Closed-form bounds for a benzenoid C₃₃H₁₉ radical of eight rings in the Hubbard model

The molecule is C₃₃H₁₉, with the SMILES [CH]1C=CC=C2C1=CC=C1C2=CC=C2C=CC3=CC4=C5C(=CC=C4)C4=CC=CC=C4C=C5C3=C21. Its 33 carbons, numbered in that order, have one π orbital each, and the 40 bonds are 1–2–…–23, 24–25–…–33, 1–6, 5–10, 9–33, 13–33, 16–32, 18–23, 19–31, 20–24 and 24–29. The Hamiltonian is H = −t Σ hᵢⱼ + U Σ nᵢ↑nᵢ↓, where hᵢⱼ = Σσ (c†ᵢσ cⱼσ + h.c.) hops along a bond. Here t = 1 and U = 3, so energies are in units of t.

We bracket E₀, the lowest energy of this finite lattice model with 33 π electrons, from the bond graph and its spectrum. Working figures are rounded, while bounds come from interval arithmetic.

Bounds are rounded outwards (lower ones down, upper ones up), and working figures to the nearest. Gaps and percentages come from the printed bounds.

The graph is bipartite, with the 17 atoms 1, 3, 5, 7, 9, 11, 13, 15, 17, 19, 21, 23, 24, 26, 28, 30 and 32 on one sublattice and 16 on the other, so by Lieb's theorem the ground state has spin 1/2. Its adjacency matrix A has one zero eigenvalue, and the others are ±x, where y = x² solves y¹⁶ − 40y¹⁵ + 719y¹⁴ − … + 7246 = 0. So x = 2.6195, 2.4542, 2.2244, 2.0358, 1.8010, 1.6573, 1.5338, 1.4465, 1.2643, 1.2559, 1.1455, 1, 0.8886, 0.7690, 0.6426 and 0.5528. Dropping the repulsion gives E₀ ≥ −2Σx ≥ −46.583.

Langer and Mattis's bound splits H − 24.75 by spin, into two copies of Tσ + 0.75Σsᵢ(nᵢσ − ½), where Tσ is one spin's hopping and sᵢ = 2nᵢ,−σ − 1 = ±1 is conserved. With s the diagonal matrix of those signs, each is at least −½tr√(A² + 0.5625 − 0.75(As + sA)). Changing sign on one sublattice reverses only the last term, so by concavity it can be dropped:
E₀ ≥ 24.75 − tr√(A² + 0.5625) ≈ 24.75 − 2(2.7248 + 2.5662 + 2.3474 + 2.1696 + 1.9509 + 1.8191 + 1.7073 + 1.6294 + 1.4700 + 1.4628 + 1.3692 + 1.2500 + 1.1628 + 1.0742 + 0.9876 + 0.9317) − 0.75 = −29.2460, and the certified bound is E₀ ≥ −29.247.

Counting closed walks avoids the eigenvalues. From tr A² = 80, Jensen's inequality gives E₀ ≥ 24.75 − 33√(80/33 + 0.5625) ≥ −32.282. The graph has 40 bonds, 61 two-bond paths, 95 three-bond paths, 14 three-armed stars and eight 6-cycles, so tr A⁴ = 2×40 + 4×61 = 324 and tr A⁶ = 2×40 + 12×61 + 6×95 + 12×14 + 12×8 = 1646. The Gauss rule with these moments of y = x² has nodes at the roots of 2146y² − 14199y + 13352, 1.1351 and 5.4814, with weights 23.2119 and 9.7881. It can only overestimate √(y + 0.5625), whose fourth derivative is negative, so E₀ ≥ −29.557, which recovers 90% of the 3.035 that Jensen lost.

For upper bounds, let the two spins fill the negative levels of −A with opposite staggered potentials ±Δ. At Δ = 0.8, with ω = √(x² + Δ²), each eigenvalue ±x contributes −x²/ω to the hopping energy and Δ/ω to the total staggered moment.

x | eigenvalues | ω | x²/ω | Δ/ω
2.6195 | 2 | 2.739 | 2.505 | 0.292
2.4542 | 2 | 2.581 | 2.334 | 0.310
2.2244 | 2 | 2.364 | 2.093 | 0.338
2.0358 | 2 | 2.187 | 1.895 | 0.366
1.8010 | 2 | 1.971 | 1.646 | 0.406
1.6573 | 2 | 1.840 | 1.493 | 0.435
1.5338 | 2 | 1.730 | 1.360 | 0.462
1.4465 | 2 | 1.653 | 1.266 | 0.484
1.2643 | 2 | 1.496 | 1.068 | 0.535
1.2559 | 2 | 1.489 | 1.059 | 0.537
1.1455 | 2 | 1.397 | 0.939 | 0.573
1.0000 | 2 | 1.281 | 0.781 | 0.625
0.8886 | 2 | 1.196 | 0.660 | 0.669
0.7690 | 2 | 1.110 | 0.533 | 0.721
0.6426 | 2 | 1.026 | 0.402 | 0.780
0.5528 | 2 | 0.972 | 0.314 | 0.823
0.0000 | 1 | 0.800 | 0.000 | 1.000

The hopping energy is −40.696, and the moment per atom is m = 0.5367. Each atom's double occupancy is (1 − mᵢ²)/4, and uneven moments only lower the total, so this spin-density wave's repulsion is at most 24.75(1 − m²) ≈ 17.621, and E₀ ≤ −23.074. A self-consistent unrestricted determinant reaches −23.137, with |n↑ − n↓| = 0.63 (17), 0.62 (30), 0.60 (7, 15, 23), 0.59 (1, 8, 11, 12, 14, 21, 28), 0.58 (4, 25), 0.57 (3, 26, 27), 0.56 (2, 22), 0.49 (32), 0.48 (10, 24, 33), 0.47 (5, 9, 20, 31) and 0.46 (6, 13, 16, 18, 19, 29) on the atoms in brackets.

A product of singlets puts the six-electron ground state on the hexagons {1, 2, 3, 4, 5, 6}, {9, 10, 11, 12, 13, 33}, {16, 17, 18, 19, 31, 32} and {24, 25, 26, 27, 28, 29} (at most −4.4333 each) and the two-electron one on 7–8, 14–15, 20–21 and 22–23 (1.5 − √6.25 = −1.0000 each), and leaves one electron on atom 30. The other 12 bonds average to zero, so E₀ ≤ −21.733.

With the unrestricted determinant, −29.247 ≤ E₀ ≤ −23.137, a gap of 26% of that state's binding energy from separate atoms. Redoing the closed-form constructions at other U gives:

U | E₀ ≥ | ≤ spin-density wave | ≤ product of singlets | gap to the best of these
0.5 | −42.793 | −42.461 | −36.163 | 0.78%
1 | −39.410 | −38.340 | −32.650 | 2.8%
2 | −33.735 | −30.156 | −26.581 | 12%
4 | −25.658 | −18.308 | −17.988 | 40%
8 | −16.720 | −9.758 | −10.080 | 66%
16 | −9.450 | −4.968 | −5.226 | 81%